Vibrational levels v = 0 to 6 of ⁴⁴Ca⁷⁸Se

The ¹Σ⁺ state of ⁴⁴Ca⁷⁸Se, not rotating, is modelled in cm⁻¹ on the whole line by

H = −1.014 d²/dx² + V, V = 25300y² + 100y³ − 900y⁴ − 500y⁵, y = 1 − e⁻ˣ < 1.

Here x = 1.3(r − 2.513) for a bond length r in Å, and the reduced mass 28.102 u gives the kinetic coefficient K = 1.014. V was fitted to CCSD(T)/def2-TZVPP energies from 2.22 to 2.80 Å (rms error 1 cm⁻¹ about its unrounded minimum) and made to keep a single well outside that range; the rounded numbers define H.

Enclose the eigenvalues E₀ < … < E₆. Could a single Morse curve have these 7 levels? All claims are about this model, not about experiment.

Bounds, including derived ones and any figure marked "at least", are rounded outwards (lower ones down, upper ones up). Unless stated otherwise, widths and differences come from the printed numbers.

A lower bound on E₆ from a trial function needs one on E₇ first. The Morse curve M = 24000y² lies under V, since V − M ≈ 1300y² + 100y³ − 900y⁴ − 500y⁵ is never negative for y ≤ 1 (Sturm's theorem). Its levels, 312(v + ½) − 1.014(v + ½)², are lower bounds by the min–max principle: E₀ ≥ 155.7, E₁ ≥ 465.7, E₂ ≥ 773.6, E₃ ≥ 1079.5, E₄ ≥ 1383.4, E₅ ≥ 1685.3, E₆ ≥ 1985.1 and E₇ ≥ 2282.9.

As trial functions take φ_v = exp(−(157.26 − v)x − 157.75e⁻ˣ) L_v^(314.52 − 2v)(315.5e⁻ˣ), with L a Laguerre polynomial. They are the eigenfunctions of a Morse curve close to 25233(y + 6.34×10⁻⁵)², and their mean energies ε and variances σ² are rational. Kato's inequalities, ε − σ²/(β − ε) ≤ E_v ≤ ε + σ²/(ε − α) for E_(v−1) ≤ α < ε < β ≤ E_(v+1), pass each level's best bound so far to its neighbour. Going down, the first step is 2037.254670 − 0.61206/(2282.9 − 2037.254670) for E₆. Going up from E₀ ≤ 159.88998, the first step is 478.103891 + 0.1233/318.213911 for E₁.

v | ε | σ² | lower | upper
0 | 159.889973 | 0.06750 | 159.88976 | 159.88998
1 | 478.103891 | 0.1233 | 478.10350 | 478.10428
2 | 794.191490 | 0.1866 | 794.19089 | 794.19208
3 | 1108.151541 | 0.2273 | 1108.15081 | 1108.15227
4 | 1419.982852 | 0.2605 | 1419.98201 | 1419.98369
5 | 1729.684269 | 0.35004 | 1729.68313 | 1729.68540
6 | 2037.254670 | 0.61206 | 2037.25217 | 2037.25666

Lehmann's method uses all functions at once: if (H − λ)(H − 2282.9) is negative on a j-dimensional space, at least j levels lie between λ and 2282.9, and as at most 7 lie below that, E_(7−j) > λ. Take exp(−(151.26 + k)x − 157.75e⁻ˣ) for k = 0, …, N − 1, which span φ₀ to φ₆ at N = 7. With Ritz values from above, the widths for some of the levels, in parts per million of the fundamental (318.2 cm⁻¹), are as follows. The first row is the table above, and the others are taken before rounding. Only the first row's time includes optimizing the exponents.

functions | E₀ | E₁ | E₃ | E₄ | E₅ | E₆ | time
one each | 0.69 | 2.5 | 4.6 | 5.3 | 7.1 | 14 | 700 ms
N = 7 | <0.001 | <0.001 | 0.20 | 0.54 | 1.5 | 7.2 | 7 ms
N = 11 | <0.001 | <0.001 | <0.001 | <0.001 | <0.001 | 0.36 | 10 ms
N = 15 | <0.001 | <0.001 | <0.001 | <0.001 | <0.001 | <0.001 | 10 ms

For v = 4, ε is provably below E_v (by 8.0×10⁻⁶), so the mean alone would have been a false upper bound. The best of these enclosures for ⁴⁴Ca⁷⁸Se, rounded outwards, are:

v | E_v | E_v − 2E_(v−1) + E_(v−2)
0 | [159.88984, 159.88985] | –
1 | [478.10375, 478.10376] | –
2 | [794.19141, 794.19142] | [−2.12627, −2.12623]
3 | [1108.15153, 1108.15154] | [−2.12756, −2.12752]
4 | [1419.98286, 1419.98287] | [−2.12881, −2.12877]
5 | [1729.68413, 1729.68414] | [−2.13008, −2.13004]
6 | [2037.25416, 2037.25417] | [−2.13126, −2.13122]

A Morse spectrum has equal second differences, so these levels are not one. Extrapolating it from the lowest three gives 15E₂ − 24E₁ + 10E₀ for v = 6. That lies in [2037.27931, 2037.27980], and is too high by at least 0.025 cm⁻¹.

Gaps and ratios use the printed bounds unless stated. Intermediate decimals and uncertified values are each rounded from full precision.